Pair creation of bosons on a graph of six sites and seven bonds

The a are boson annihilation operators. Enclose the lowest eigenvalue E₀ of
  (a) H = 6a₁†a₁ + 6a₂†a₂ + 6a₃†a₃ + 6a₄†a₄ + 6a₅†a₅ + 6a₆†a₆ + (a₁a₂ + a₁a₃ + a₂a₄ + a₃a₅ + a₄a₅ + a₄a₆ + a₅a₆ + h.c.)
  (b) H = 10a₁†a₁ + 5a₂†a₂ + 5a₃†a₃ + 10a₄†a₄ + 10a₅†a₅ + 5a₆†a₆ + (2a₁a₂ + 2a₁a₃ + a₂a₄ + a₃a₅ + 2a₄a₅ + a₄a₆ + a₅a₆ + h.c.)
  (c) H = 14a₁†a₁ + 14a₂†a₂ + 14a₃†a₃ + 14a₄†a₄ + 14a₅†a₅ + 8a₆†a₆ + (3a₁a₂ + 3a₁a₃ + 2a₂a₄ + 2a₃a₅ + 2a₄a₅ − 2a₄a₆ − 2a₅a₆ + h.c.)

Bounds are rounded outwards (lower ones down, upper ones up). Percentages come from the rounded numbers as printed.

(a) Write |A|² for A†A, and share each pair term between the squares of its two sites:
  |10a₁ + a₂† + a₃†|² = 2 + 100a₁†a₁ + a₂†a₂ + a₃†a₃ + (10a₁a₂ + 10a₁a₃ + a₃†a₂ + h.c.)
  |a₁† + 10a₂ + a₄†|² = 2 + a₁†a₁ + 100a₂†a₂ + a₄†a₄ + (10a₁a₂ + a₄†a₁ + 10a₂a₄ + h.c.)
  |a₁† + 10a₃ + a₅†|² = 2 + a₁†a₁ + 100a₃†a₃ + a₅†a₅ + (10a₁a₃ + a₅†a₁ + 10a₃a₅ + h.c.)
  |a₂† + 10a₄ + a₅† + a₆†|² = 3 + a₂†a₂ + 100a₄†a₄ + a₅†a₅ + a₆†a₆ + (10a₂a₄ + a₅†a₂ + a₆†a₂ + 10a₄a₅ + 10a₄a₆ + a₆†a₅ + h.c.)
  |a₃† + a₄† + 10a₅ + a₆†|² = 3 + a₃†a₃ + a₄†a₄ + 100a₅†a₅ + a₆†a₆ + (a₄†a₃ + 10a₃a₅ + a₆†a₃ + 10a₄a₅ + a₆†a₄ + 10a₅a₆ + h.c.)
  |a₄† + a₅† + 10a₆|² = 2 + a₄†a₄ + a₅†a₅ + 100a₆†a₆ + (a₅†a₄ + 10a₄a₆ + 10a₅a₆ + h.c.)
Subtracting these from H with weights 1/20, 1/20, 1/20, 1/20, 1/20, 1/20 leaves R, where
  20R = −14 + 18a₁†a₁ + 18a₂†a₂ + 18a₃†a₃ + 17a₄†a₄ + 17a₅†a₅ + 18a₆†a₆ − (a₄†a₁ + a₅†a₁ + a₃†a₂ + a₅†a₂ + a₆†a₂ + a₄†a₃ + a₆†a₃ + a₅†a₄ + a₆†a₄ + a₆†a₅ + h.c.).
Its quadratic part is diagonally dominant, hence nonnegative, so E₀ ≥ −7/10 = −0.7.

For an upper bound, take (12 − a₁†a₂† − a₁†a₃† − a₂†a₄† − a₃†a₅† − a₄†a₅† − a₄†a₆† − a₅†a₆†)|0⟩. With amplitudes v₀ and vᵢⱼ, pair couplings g and frequencies ω, the energy is 2v₀Σ gᵢⱼvᵢⱼ + Σ (ωᵢ + ωⱼ)vᵢⱼ² over the squared norm. So ⟨H⟩ = [24·(−7) + 12 + 12 + 12 + 12 + 12 + 12 + 12]/151 = −84/151 ≤ −0.5562.

Hence −0.7 ≤ E₀ ≤ −0.5562, a gap of 26% of the trial energy's depth below the vacuum (at 0). Numerically (uncertified) E₀ ≈ −0.6001, so the lower bound has 69% of the slack.

(b) Take
  |6a₁ + a₂† + a₃†|² = 2 + 36a₁†a₁ + a₂†a₂ + a₃†a₃ + (6a₁a₂ + 6a₁a₃ + a₃†a₂ + h.c.)
  |a₁† + 8a₂ + a₄†|² = 2 + a₁†a₁ + 64a₂†a₂ + a₄†a₄ + (8a₁a₂ + a₄†a₁ + 8a₂a₄ + h.c.)
  |a₁† + 8a₃ + a₅†|² = 2 + a₁†a₁ + 64a₃†a₃ + a₅†a₅ + (8a₁a₃ + a₅†a₁ + 8a₃a₅ + h.c.)
  |a₂† + 18a₄ + 2a₅† + a₆†|² = 6 + a₂†a₂ + 324a₄†a₄ + 4a₅†a₅ + a₆†a₆ + (18a₂a₄ + 2a₅†a₂ + a₆†a₂ + 36a₄a₅ + 18a₄a₆ + 2a₆†a₅ + h.c.)
  |a₃† + 2a₄† + 18a₅ + a₆†|² = 6 + a₃†a₃ + 4a₄†a₄ + 324a₅†a₅ + a₆†a₆ + (2a₄†a₃ + 18a₃a₅ + a₆†a₃ + 36a₄a₅ + 2a₆†a₄ + 18a₅a₆ + h.c.)
  |a₄† + a₅† + 8a₆|² = 2 + a₄†a₄ + a₅†a₅ + 64a₆†a₆ + (a₅†a₄ + 8a₄a₆ + 8a₅a₆ + h.c.)
Subtracting these from H with weights 1/4, 1/16, 1/16, 1/36, 1/36, 1/16 leaves R, where
  144R = −174 + 126a₁†a₁ + 104a₂†a₂ + 104a₃†a₃ + 110a₄†a₄ + 110a₅†a₅ + 136a₆†a₆ − (9a₄†a₁ + 9a₅†a₁ + 36a₃†a₂ + 8a₅†a₂ + 4a₆†a₂ + 8a₄†a₃ + 4a₆†a₃ + 9a₅†a₄ + 8a₆†a₄ + 8a₆†a₅ + h.c.).
Its quadratic part is diagonally dominant, hence nonnegative, so E₀ ≥ −29/24 ≥ −1.2084.

For an upper bound, take (15 − 2a₁†a₂† − 2a₁†a₃† − a₂†a₄† − a₃†a₅† − a₄†a₅† − a₄†a₆† − a₅†a₆†)|0⟩. So ⟨H⟩ = [30·(−14) + 15·4 + 15·4 + 15 + 15 + 20 + 15 + 15]/238 = −110/119 ≤ −0.9243.

Hence −1.2084 ≤ E₀ ≤ −0.9243, a gap of 31% of the trial energy's depth below the vacuum (at 0). Numerically E₀ ≈ −1.0381, so the lower bound has 60% of the slack.

(c) Take
  |26a₁ + 3a₂† + 3a₃†|² = 18 + 676a₁†a₁ + 9a₂†a₂ + 9a₃†a₃ + (78a₁a₂ + 78a₁a₃ + 9a₃†a₂ + h.c.)
  |3a₁† + 26a₂ + 2a₄†|² = 13 + 9a₁†a₁ + 676a₂†a₂ + 4a₄†a₄ + (78a₁a₂ + 6a₄†a₁ + 52a₂a₄ + h.c.)
  |3a₁† + 26a₃ + 2a₅†|² = 13 + 9a₁†a₁ + 676a₃†a₃ + 4a₅†a₅ + (78a₁a₃ + 6a₅†a₁ + 52a₃a₅ + h.c.)
  |2a₂† + 26a₄ + 2a₅† − 3a₆†|² = 17 + 4a₂†a₂ + 676a₄†a₄ + 4a₅†a₅ + 9a₆†a₆ + (52a₂a₄ + 4a₅†a₂ − 6a₆†a₂ + 52a₄a₅ − 78a₄a₆ − 6a₆†a₅ + h.c.)
  |2a₃† + 2a₄† + 26a₅ − 3a₆†|² = 17 + 4a₃†a₃ + 4a₄†a₄ + 676a₅†a₅ + 9a₆†a₆ + (4a₄†a₃ + 52a₃a₅ − 6a₆†a₃ + 52a₄a₅ − 6a₆†a₄ − 78a₅a₆ + h.c.)
  |−a₄† − a₅† + 14a₆|² = 2 + a₄†a₄ + a₅†a₅ + 196a₆†a₆ + (a₅†a₄ − 14a₄a₆ − 14a₅a₆ + h.c.)
Subtracting these from H with weights 1/52, 1/52, 1/52, 1/52, 1/52, 1/28 leaves R, where
  364R = −572 + 238a₁†a₁ + 273a₂†a₂ + 273a₃†a₃ + 295a₄†a₄ + 295a₅†a₅ + 238a₆†a₆ − (42a₄†a₁ + 42a₅†a₁ + 63a₃†a₂ + 28a₅†a₂ − 42a₆†a₂ + 28a₄†a₃ − 42a₆†a₃ + 13a₅†a₄ − 42a₆†a₄ − 42a₆†a₅ + h.c.).
Its quadratic part is diagonally dominant, hence nonnegative, so E₀ ≥ −11/7 ≥ −1.5715.

For an upper bound, take (12 − a₁†a₂† − a₁†a₃† − a₂†a₄† − a₃†a₅† − a₄†a₅† + a₄†a₆† + a₅†a₆†)|0⟩. So ⟨H⟩ = [24·(−16) + 28 + 28 + 28 + 28 + 28 + 22 + 22]/151 = −200/151 ≤ −1.3245.

Hence −1.5715 ≤ E₀ ≤ −1.3245, a gap of 19% of the trial energy's depth below the vacuum (at 0). Numerically E₀ ≈ −1.4791, so the upper bound has 63% of the slack.